A three-state model of the dipole moment μ_z of dimethyldioxirane, bounded by hand

Dimethyldioxirane, C₃H₆O₂, has the SMILES CC1(C)OO1, whose order numbers its heavy atoms. The conformer taken has these (x, y, z) in Å and their images under x → −x and y → −y: C1 (0, −1.29, 0.32), C2 (0, 0, −0.46), O4 (−0.75, 0, −1.64), H on C1 (0.89, −1.35, 0.96), H on C1 (0, −2.14, −0.37). Take the Coulomb Hamiltonian Ĥ of 8 electrons (32 more are frozen) in 7 orbitals: 9a₁² 4b₁² 5b₂² 2a₂² of Hartree–Fock (RHF) in cc-pVDZ, and the span of their 3 most occupied MP2 natural virtuals. A is the dipole moment μ_z, Σqz over all charges q, about the centre of nuclear charge (in D).

Keep only the RHF determinant Φ and the normalized parts 9a₁² → 5b₁² of ĤΦ and 4b₁ → 5b₁ of AΦ. In that order, rounding defines a finite model. With rows separated by semicolons, the energy above Φ's, in 0.01 Eh, is
H = [0, 12, 0; 12, 120, −5; 0, −5, 51],
and A = 3.355 + 0.1B, with
B = [0, 0, 21; 0, 63, 0; 21, 0, 36].
Enclose ⟨B⟩ in the lowest eigenvector ψ of H, whose eigenvalue is E₀. Bounds are rounded outwards.

The bounds on s² and 2sΔ, and the second proof's energy U, are rounded up before they are used. Widths and the percentage come from the printed numbers.

Without its first row and column, H has Gershgorin discs that start at 120 − 5 = 115 and 51 − 5 = 46. By interlacing, its second eigenvalue is at least β = 46. The discs of B give −21 ≤ B ≤ 63. A trial vector with mean energy U and variance σ² is within an angle of ψ whose sine s obeys s² ≤ σ²/(σ² + (β − U)²). If B has mean b and variance Δ² in it, splitting ψ along and across it gives b − 2sΔ − s²(b + 21) ≤ ⟨B⟩ ≤ b + 2sΔ + s²(63 − b).

Φ itself has U = b = 0, σ² = 12² = 144 and Δ² = 21² = 441. So s² ≤ 144/(144 + 46²) ≈ 0.0638, 2sΔ ≤ 10.7, and ⟨B⟩ lies in [−13, 15].

First-order perturbation theory gives (1, −12/120, 0/51), and 20 times that rounds to v = (20, −2, 0). Then v·v = 404, Hv = (−24, 0, 10) and Bv = (0, −126, 420), so U = −480/404 ≈ −1.188119, σ² = 676/404 − U² ≈ 0.26164, b = 252/404 ≈ 0.624 and Δ² = 192276/404 − b² ≈ 475.5. So s² ≤ 0.26164/(0.26164 + 47.188²) ≈ 0.000118, 2sΔ ≤ 0.474, and ⟨B⟩ lies in [0.14, 1.11].

Correcting each entry but the first by its residual over H_ii − U gives (20, −2 + 2.4/121.2, −10/52.2), and 5 times that rounds to v = (100, −10, −1). Then v·v = 10101, Hv = (−120, 5, −1) and Bv = (−21, −630, 2064), so U = −12049/10101 ≈ −1.19285219, σ² = 14426/10101 − U² ≈ 0.0052791, b = 2136/10101 ≈ 0.211 and Δ² = 4657437/10101 − b² ≈ 461.0. So s² ≤ 0.0052791/(0.0052791 + 47.193²) ≈ 2.38×10⁻⁶, 2sΔ ≤ 0.0663, and ⟨B⟩ lies in [0.14, 0.28].

A second proof needs no gap. If H + λB − L is positive, its mean in ψ gives λ⟨B⟩ ≥ L − E₀ ≥ L − U, with U = −1.19285 from the last v. Each L is just under the lowest eigenvalue of H + λB, found numerically, at the best of 12 round λ of each sign. For λ = 0.002 and L = −1.1925 that matrix is [1.1925, 12, 0.042; 12, 121.3185, −5; 0.042, −5, 52.2645]. Eliminating from the last row up, exactly but shown rounded, leaves [1.192466, 12.004018; 12.004018, 120.840164], and finally 1.192466 − 12.004018²/120.840164 ≈ 1×10⁻⁵. All pivots are positive, so ⟨B⟩ ≥ (−1.1925 + 1.19285)/0.002 = 0.175.

For λ = −0.002 and L = −1.19339 that matrix is [1.19339, 12, −0.042; 12, 121.06739, −5; −0.042, −5, 52.12139]. Eliminating from the last row up, exactly but shown rounded, leaves [1.193356, 11.995971; 11.995971, 120.58774], and finally 1.193356 − 11.995971²/120.58774 ≈ 7×10⁻⁶. All pivots are positive, so ⟨B⟩ ≤ (−1.19339 + 1.19285)/(−0.002) = 0.27.

The second proof's interval is 1.5 times narrower than the first proof's best. Together they put ⟨B⟩ in [0.175, 0.27], and this model's ⟨A⟩ in [3.3725, 3.382] D. Diagonalization (uncertified) gives E₀ = −1.19290, a second eigenvalue of 50.7 against β = 46, and ⟨B⟩ = 0.224, of whose size the width is 42%. With all ¹A₁ states of these orbitals, ⟨A⟩ would be 3.45; the bounds cover neither the truncation nor the rounding.